Bottom of the lowest band, from local energies, in a face-centred cubic lattice with space group Fd3̄c

A particle in the infinite continuum has H = −∇² + V, where

V = −2 C₁
C₁ = cos(5x + 3y + z) + cos(5x + 3y − z) − cos(5x − 3y + z) + cos(5x − 3y − z) − cos(5x + y + 3z) + cos(5x + y − 3z) − cos(5x − y + 3z) − cos(5x − y − 3z) + cyclic

Lengths are in units of a/2π and energies of (2πħ/a)²/2m, for a cube of side a. Reciprocal vectors G = (h, j, l) have integer entries that are all even or all odd, and |G|² = h² + j² + l². Bound the least energy E₀, which is measured from V's mean. “+ cyclic” adds the two images, under x → y → z → x, of all the terms before it in its sum.

Bounds are rounded outwards (lower ones down, upper ones up). Percentages come from the printed numbers.

Term by term V ≥ −(2×24) = −48, and subdividing the cell proves V ≥ v = −20.8. To improve on E₀ ≥ −20.8, write H = (∇ + ∇S)†·(∇ + ∇S) + ε, with S real and periodic. Here ε = V + ∇²S − |∇S|² is the local energy of exp(−S). The first term is nonnegative and annihilates exp(−S), so min ε ≤ E₀ ≤ max ε (Barta).

Build S from C₁. Each symmetrized wave C below has −∇²C = tC, so its coefficient in ∇Cᵢ·∇Cⱼ is that in CᵢCⱼ times (tᵢ + tⱼ − t)/2.

wave | t | size at most
C₁ | 35 | 24
C₂ = cos(2x + 2y) − cos(2x − 2y) + cyclic | 8 | 6
C₃ = cos 2x cos 2y cos 2z | 12 | 1
C₄ = cos 4x sin 2y sin 2z + cyclic | 24 | 3
C₅ = cos(4x + 4y) + cos(4x − 4y) + cyclic | 32 | 6
C₆ = sin 4x sin 4y cos 2z + cyclic | 36 | 3
C₇ = sin 6x sin 2y + sin 6x sin 2z + cyclic | 40 | 6
C₈ = cos 6x cos 2y cos 2z + cyclic | 44 | 3
C₉ = sin 6x cos 4y sin 2z + sin 6x sin 2y cos 4z + cyclic | 56 | 6
C₁₀ = cos 6x sin 4y sin 4z + cyclic | 68 | 3
C₁₁ = cos 8x sin 2y sin 2z + cyclic | 72 | 3
C₁₂ = cos(6x + 6y) − cos(6x − 6y) + cyclic | 72 | 6
C₁₃ = sin 8x sin 4y cos 2z + sin 8x cos 2y sin 4z + cyclic | 84 | 6
C₁₄ = sin 6x sin 6y cos 4z + cyclic | 88 | 3
C₁₅ = cos 8x cos 4y cos 4z + cyclic | 96 | 3
C₁₆ = sin 10x sin 2y + sin 10x sin 2z + cyclic | 104 | 6
C₁₇ = cos 8x sin 6y sin 2z + cos 8x sin 2y sin 6z + cyclic | 104 | 6
C₁₈ = cos 10x cos 2y cos 2z + cyclic | 108 | 3
C₁₉ = cos 6x cos 6y cos 6z | 108 | 1
C₂₀ = sin 8x cos 6y sin 4z + sin 8x sin 4y cos 6z + cyclic | 116 | 6
C₂₁ = sin 10x cos 4y sin 2z + sin 10x sin 2y cos 4z + cyclic | 120 | 6
C₂₂ = cos(8x + 8y) + cos(8x − 8y) + cyclic | 128 | 6
C₂₃ = cos 10x sin 4y sin 4z + cyclic | 132 | 3
C₂₄ = sin 8x sin 8y cos 2z + cyclic | 132 | 3
C₂₅ = sin 10x sin 6y + sin 10x sin 6z + cyclic | 136 | 6
C₂₆ = cos 10x cos 6y cos 2z + cos 10x cos 2y cos 6z + cyclic | 140 | 6

C₁² = 12 + 4 C₂ − 12 C₃ − 8 C₄ − 4 C₅ + 8 C₆ − 2 C₇ + 8 C₈ + 4 C₉ + 4 C₁₀ − 8 C₁₁ + 2 C₁₂ − 4 C₁₃ + 8 C₁₄ + 8 C₁₅ + 2 C₁₆ − 4 C₁₇ − 4 C₁₈ − 12 C₁₉ − 4 C₂₀ + 4 C₂₁ − 2 C₂₂ + 4 C₂₃ + 4 C₂₄ − 2 C₂₅ + 2 C₂₆, so |∇C₁|² = 420 + 124 C₂ − 348 C₃ − 184 C₄ − 76 C₅ + 136 C₆ − 30 C₇ + 104 C₈ + 28 C₉ + 4 C₁₀ + 8 C₁₁ − 2 C₁₂ + 28 C₁₃ − 72 C₁₄ − 104 C₁₅ − 34 C₁₆ + 68 C₁₇ + 76 C₁₈ + 228 C₁₉ + 92 C₂₀ − 100 C₂₁ + 58 C₂₂ − 124 C₂₃ − 124 C₂₄ + 66 C₂₅ − 70 C₂₆

For S = s₁C₁, ε has mean −420 s₁², and its terms include C₁ times −2 − 35 s₁.

The coefficient −2/35 would make ∇²S cancel V. Tuned for a term-by-term estimate, S = −0.05 C₁ gives
ε = −1.05 − 0.25 C₁ − 0.31 C₂ + 0.87 C₃ + 0.46 C₄ + 0.19 C₅ − 0.34 C₆ + 0.075 C₇ − 0.26 C₈ − 0.07 C₉ − 0.01 C₁₀ − 0.02 C₁₁ + 0.005 C₁₂ − 0.07 C₁₃ + 0.18 C₁₄ + 0.26 C₁₅ + 0.085 C₁₆ − 0.17 C₁₇ − 0.19 C₁₈ − 0.57 C₁₉ − 0.23 C₂₀ + 0.25 C₂₁ − 0.145 C₂₂ + 0.31 C₂₃ + 0.31 C₂₄ − 0.165 C₂₅ + 0.175 C₂₆.
The waves add up to at most 26.100 in size, so E₀ ≥ −27.15, which is no better than v.

Tuned for the true minimum, S = −0.046 C₁ gives
ε = −0.88872 − 0.39 C₁ − 0.262384 C₂ + 0.736368 C₃ + 0.389344 C₄ + 0.160816 C₅ − 0.287776 C₆ + 0.06348 C₇ − 0.220064 C₈ − 0.059248 C₉ − 0.008464 C₁₀ − 0.016928 C₁₁ + 0.004232 C₁₂ − 0.059248 C₁₃ + 0.152352 C₁₄ + 0.220064 C₁₅ + 0.071944 C₁₆ − 0.143888 C₁₇ − 0.160816 C₁₈ − 0.482448 C₁₉ − 0.194672 C₂₀ + 0.2116 C₂₁ − 0.122728 C₂₂ + 0.262384 C₂₃ + 0.262384 C₂₄ − 0.139656 C₂₅ + 0.14812 C₂₆.
Subdivision proves −5.29 ≤ ε ≤ 4.1 everywhere.

Since min ε is concave in S, it can be maximized numerically, and then proved by subdivision. The listed waves join S in order of their terms' sizes in the last ε above. The shortfall is measured from the upper end of −1.488 ≤ E₀ ≤ −1.487, which Ritz's method and a Schur complement give in 525 fully symmetric functions (the ground state is positive, so it has that symmetry).

waves in S | rounded coefficient of C₁ | E₀ ≥ | relative shortfall | time
C₁ | −0.047 | −5.28 | 255% | 0.7 s
+ C₂, C₂₁ | −0.047 | −4.58 | 208% | 1.4 s
+ C₄, C₅, C₂₀ | −0.049 | −4.44 | 199% | 1.6 s
+ C₆, C₁₇, C₂₃, C₂₅, C₂₆ | −0.052 | −3.12 | 110% | 2.4 s
+ C₃, C₇, C₈, C₉, C₁₀, C₁₁, C₁₂, C₁₃, C₁₄, C₁₅, C₁₆, C₁₈, C₁₉, C₂₂, C₂₄ | −0.056 | −2.04 | 37% | 3.1 s

Add one wave to C₁ and optimize again, for six of the 25 others. C₂ with a rounded coefficient of −0.095 gives E₀ ≥ −4.62 (removing 17% of the shortfall) and C₄ with 0.049 gives −4.85 (11%). C₅, C₂₀, C₂₁ and C₂₆ each remove little or nothing.

Second-order perturbation theory gives −2²×12/35 ≈ −1.3714, which is provably too high, by about 7.8% of |E₀|.